18 spin-polarized electrons on Haldane's sphere at 2l = 27 with Coulomb repulsion

N = 18 spin-polarized electrons share the 28 orbitals of one Landau level on a sphere, a finite shell with l = 27/2. That is the value 2l = (3/2) N of the conjugate Laughlin ν = 2/3 state. With n_m the number of pairs of angular momentum 2l − m (m odd), and Haldane's pseudopotentials V_m as coefficients,
H = 0.4626 n₁ + 0.2946 n₃ + 0.2366 n₅ + 0.2055 n₇ + 0.1858 n₉ + 0.1723 n₁₁ + 0.1625 n₁₃ + 0.1552 n₁₅ + 0.1497 n₁₇ + 0.1455 n₁₉ + 0.1425 n₂₁ + 0.1404 n₂₃ + 0.1391 n₂₅ + 0.1386 n₂₇.
These are the rounded values for 1/r (in units of e²/εℓ) in the n = 0 Landau level, with r the chord in magnetic lengths ℓ and radius √(27/2). There is no neutralizing background. Bound the ground-state energy E.

Bounds are rounded outwards (lower ones down, upper ones up), and the certificate's constant down. Gaps come from the printed numbers, and the shares of the excess are rounded to sum to 100%.

The 14 numbers n_m ≥ 0 sum to 153. Spread evenly over the pair states they give 35.921, the mean energy of all 1.3×10⁷ states. The occupations 1110000111111111000001111110 of the L_z orbitals give E ≤ 35.080. An unrestricted determinant (0.3 s) gives E ≤ 34.901. The best vector in 246,448 occupation states (63 s) gives E ≤ 34.637. Gaps to the best upper bound are given as shares of the 1.284 gained below that mean.

Minimizing ⟨H⟩ over mean n_m, under conditions that every state obeys, bounds E from below. The rank-k density multipole has the square G_k = 18 + 2 Σ R_k(m) n_m ≥ 0, where the 6j symbol in R_k(m) = 28(−1)^m{27/2 27/2 27−m; 27/2 27/2 k} makes it a polynomial in x = (27 − m)(28 − m)/391.5 − 1: R₁ = x, R₂ = (783 x² + 2 x − 261)/520. The ten holes form h_m = n_m − (2/7) w_m ≥ 0 pairs in a channel of w_m states, so n₁ ≥ 106/7, n₃ ≥ 14, n₅ ≥ 90/7 and so on.
With G₁ alone, the minimum 29.450 has n₇ = 675/13 and n₉ ≈ 101.08, where R₁ ≈ 0.073, −0.126 and G₁ = 0. Dually, with rounded multipliers, every V_m ≥ 0.1983 + 0.0989 R₁, and Σ R_k n_m ≥ −9, so E ≥ 153·0.1983 − 9·0.0989 ≥ 29.449.
With G₁ and G₂ alone, the minimum 31.752 has n₅ ≈ 90.04, n₇ ≈ 25.75 and n₂₇ ≈ 37.21, where R₂ ≈ −0.372, −0.494, 1.000 and G₁ = G₂ = 0. Dually, again with rounded multipliers, every V_m ≥ 0.2169 + 0.1190 R₁ + 0.0407 R₂, so E ≥ 153·0.2169 − 9·0.1597 ≥ 31.748.
With G₁, …, G₃ alone, the minimum 33.224 has n₃ ≈ 51.47, n₅ ≈ 29.06, n₁₅ ≈ 61.25 and n₁₇ ≈ 11.22, where R₃ ≈ −0.424, −0.384, 0.363, 0.154 and G₁ = G₂ = G₃ = 0.
With G₁, …, G₄ alone, the minimum 33.816 has n₁ ≈ 3.98, n₃ ≈ 58.07, n₁₁ ≈ 47.00, n₁₃ ≈ 28.35 and n₂₇ ≈ 15.60, where R₄ ≈ −0.235, −0.359, 0.075, −0.223, 1.000 and G₁ = G₂ = G₃ = G₄ = 0.
Each row gives the bound, and the multipole that its minimum violates most, both from unrounded n_m.
conditions | E ≥ | gap | worst multipole | time
G_k, k ≤ 1 | 29.450 | 404% | G₂ = −130 | <1 ms
G_k, k ≤ 2 | 31.752 | 225% | G₃ = −132 | <1 ms
G_k, k ≤ 3 | 33.224 | 110% | G₄ = −74 | 1 ms
G_k, k ≤ 4 | 33.816 | 64% | G₁₁ = −65 | 1 ms
G_k, k ≤ 5 | 34.157 | 37% | G₉ = −23 | 2 ms
G_k, k ≤ 6 | 34.169 | 36% | G₉ = −37 | 3 ms
G_k, k ≤ 8 | 34.169 | 36% | G₉ = −37 | 4 ms
G_k, k ≤ 10 | 34.187 | 35% | G₁₁ = −26 | 5 ms
G_k, k ≤ 12 | 34.232 | 32% | G₁₃ = −20 | 7 ms
G_k, k ≤ 16 | 34.294 | 27% | G₁₈ = −3.9 | 10 ms
G_k, k ≤ 20 | 34.294 | 27% | all ≥ 0 | 10 ms
all G_k, holes | 34.551 | 6.7% | all ≥ 0 | 20 ms
Onsager's choice, subtracting the potential's own multipole expansion, gives 32.547 (gap 163%).

A rounded certificate for the full linear program subtracts
0.07666 G₁ + 0.04079 G₂ + 0.01613 G₃ + 0.00357 G₄ + 0.00024 G₇ + 0.00041 G₁₃ + 0.00088 G₁₄ + 0.00091 G₁₅ + 0.00052 G₁₆ + 0.06852 h₁ + 0.0006 h₉ + 0.00043 h₂₅ + 0.0003 h₂₇
from H, leaving the constant −1.477349 and pair energies ≥ 0.235469. So E ≥ 153·0.235469 − 1.477349 ≥ 34.549. The best trial state's excess of 0.088 over that sits, by unrounded values, in G₃ (33%), G₄ (24%), G₂ (16%), G₁₅ (5%), G₁₄ (5%) and G₇ (4%), with the other 13% in smaller terms. The unrounded certificate, which isn't printed, proves the stronger 34.551.

For cubic O, O†O + OO† has no three-body part, so it constrains the n_m too. Its positivity for O = a†a†a† (T1: 36 blocks up to 5×5, 60 ms) leaves the bound as it is. Adding O = a†a†a (T2: 40 blocks up to 14×14, 0.3 s) gives 34.616 (gap 1.6%). In all, 34.616 ≤ E ≤ 34.637, with the lower bound from the run with T2, whose own certificate isn't printed.

The mean n_m for m ≤ 19 at each optimum, and the structure factor from all the unrounded n_m (uncertified):
m | x | spread evenly | linear program | + T1, T2 | best trial
1 | 0.79 | 21.45 | 15.14 | 15.14 | 15.16
3 | 0.53 | 19.83 | 18.97 | 22.97 | 23.79
5 | 0.29 | 18.21 | 30.91 | 21.23 | 19.73
7 | 0.07 | 16.60 | 13.12 | 16.67 | 16.29
9 | −0.13 | 14.98 | 10.57 | 13.79 | 14.61
11 | −0.31 | 13.36 | 9.77 | 12.61 | 13.43
13 | −0.46 | 11.74 | 12.90 | 11.94 | 12.13
15 | −0.60 | 10.12 | 16.66 | 10.91 | 10.55
17 | −0.72 | 8.50 | 8.08 | 9.33 | 8.79
19 | −0.82 | 6.88 | 6.01 | 7.38 | 7.03
G_k/18 for k = 1, …, 12, linear program: 0, 0, 0, 0, 1.42, 1.25, 0, 0.15, 0.69, 0.52, 1.00, 0.62.
+ T1, T2: 0.00, 0.01, 0.07, 0.27, 0.92, 0.83, 0.66, 0.57, 0.50, 0.44, 0.37, 0.31.
Best trial: 0.00, 0.02, 0.10, 0.32, 0.72, 0.87, 0.76, 0.61, 0.48, 0.38, 0.31, 0.27.

Adding ⟨H⟩ ≤ 34.637 and extremizing each quantity proves that every ground state has 15.14 ≤ ⟨n₁⟩ ≤ 15.41, 22.15 ≤ ⟨n₃⟩ ≤ 24.35, 9.46 ≤ ⟨G₆⟩ ≤ 23.47 and G₁ ≤ 0.275. As L(L + 1) = 195.75 G₁, its angular momentum is L ≤ 6, out of a possible 90.